Five strictly correlated electrons in a row of two model atoms

On a continuous line, the density ρ is a sum of normalized peaks, with weights 3 for exp(−2|x|) and 2 for exp(−|x − 2|). Pairs at distance d repel with w = 1/d. V is the least mean repulsion of any plan, a joint distribution of the five positions with density ρ.

Bounds on the repulsion are rounded outwards (lower ones down, upper ones up), but the terms of a sum to the nearest. Gaps come from the printed numbers.

Let N(x) be the mean number to the left of x. For falling, convex w, Seidl's plan is optimal (Colombo, De Pascale and Di Marino): draw t uniformly from (0, 1), and put the electrons where N(x) = t, t + 1, t + 2, t + 3 and t + 4. It keeps the count in every interval as steady as whole numbers allow. Here the electrons' territories meet at x = −0.26, 0.13, 0.80 and 2.03.

To bound its energy, cut t into K equal slices. Since w is convex, a pair's mean repulsion in a slice is at least w at its mean distance (Jensen), and at most the chord of w there, drawn across all distances that the positions' ranges allow (w at the least, if they are unbounded). For K = 5, with the chords from unrounded positions:
t | ranges of the positions | mean positions | repulsion ≥ | ≤
0 to 0.2 | −∞ to −1.13, −0.26 to −0.16, 0.13 to 0.22, 0.80 to 1.05, 2.03 to 2.24 | −1.740, −0.208, 0.174, 0.920, 2.131 | 0.653 + 0.522 + 0.376 + 0.258 + 2.618 + 0.887 + 0.428 + 1.340 + 0.511 + 0.826 ≥ 8.41 | 9.67
0.2 to 0.4 | −1.13 to −0.75, −0.16 to −0.08, 0.22 to 0.32, 1.05 to 1.32, 2.24 to 2.53 | −0.916, −0.121, 0.269, 1.182, 2.379 | 1.258 + 0.844 + 0.477 + 0.303 + 2.564 + 0.767 + 0.400 + 1.095 + 0.474 + 0.835 ≥ 9.01 | 9.45
0.4 to 0.6 | −0.75 to −0.53, −0.08 to −0.01, 0.32 to 0.45, 1.32 to 1.59, 2.53 to 2.93 | −0.6311, −0.0455, 0.3833, 1.4565, 2.7134 | 1.708 + 0.986 + 0.479 + 0.299 + 2.332 + 0.666 + 0.362 + 0.932 + 0.429 + 0.796 ≥ 8.98 | 9.37
0.6 to 0.8 | −0.53 to −0.38, −0.01 to 0.06, 0.45 to 0.60, 1.59 to 1.82, 2.93 to 3.61 | −0.449, 0.021, 0.523, 1.709, 3.231 | 2.128 + 1.029 + 0.463 + 0.272 + 1.992 + 0.592 + 0.312 + 0.843 + 0.369 + 0.657 ≥ 8.65 | 9.02
0.8 to 1 | −0.38 to −0.26, 0.06 to 0.13, 0.60 to 0.80, 1.82 to 2.03, 3.61 to ∞ | −0.315, 0.092, 0.699, 1.928, 4.612 | 2.457 + 0.986 + 0.446 + 0.203 + 1.647 + 0.545 + 0.221 + 0.814 + 0.256 + 0.373 ≥ 7.94 | 8.71

Averaging over the slices, with the last upper bound standing for V in gap/V:
K | V ≥ | V ≤ | gap/V | time
1 | 7.99 | no bound | – | 0.01 s
2 | 8.42 | 12.64 | 49% | 0.01 s
5 | 8.598 | 9.244 | 7.5% | 0.03 s
20 | 8.653 | 8.709 | 0.65% | 0.09 s
100 | 8.6588 | 8.6634 | 0.053% | 0.4 s
500 | 8.65939 | 8.65986 | 0.0054% | 2 s

The dual certificate is the Kantorovich potential u, whose slope at x is the leftward force from the other electrons when one is at x. With u(−∞) = 0, uncertified and from unrounded positions:
x | ρ | N(x) | the others | u′ | u
−3 | 0.014 | 0.010 | −0.3, 0.1, 0.8, 2.0 | 0.34 | 1.15
−2 | 0.073 | 0.046 | −0.2, 0.1, 0.9, 2.1 | 0.72 | 1.64
−1 | 0.46 | 0.253 | −0.1, 0.2, 1.1, 2.3 | 2.31 | 2.94
0 | 3.1 | 1.635 | −0.5, 0.5, 1.6, 3.0 | 0.93 | 7.72
1 | 0.77 | 3.165 | −1.2, −0.2, 0.2, 2.2 | −1.80 | 4.07
2 | 1.1 | 3.973 | −0.3, 0.1, 0.8, 5.6 | −1.06 | 3.02
3 | 0.38 | 4.628 | −0.5, 0.0, 0.5, 1.6 | −0.88 | 1.92
4 | 0.14 | 4.864 | −0.3, 0.1, 0.7, 1.9 | −0.43 | 1.29
5 | 0.050 | 4.950 | −0.3, 0.1, 0.7, 2.0 | −0.24 | 0.97
6 | 0.018 | 4.982 | −0.3, 0.1, 0.8, 2.0 | −0.15 | 0.77

Moving the peaks, with their shapes fixed (K = 200):
centres | V ≥ | V ≤
0, 1 | 11.1106 | 11.1124
0, 1.5 | 9.7350 | 9.7368
0, 3 | 7.2758 | 7.2775
0, 4 | 6.5271 | 6.5286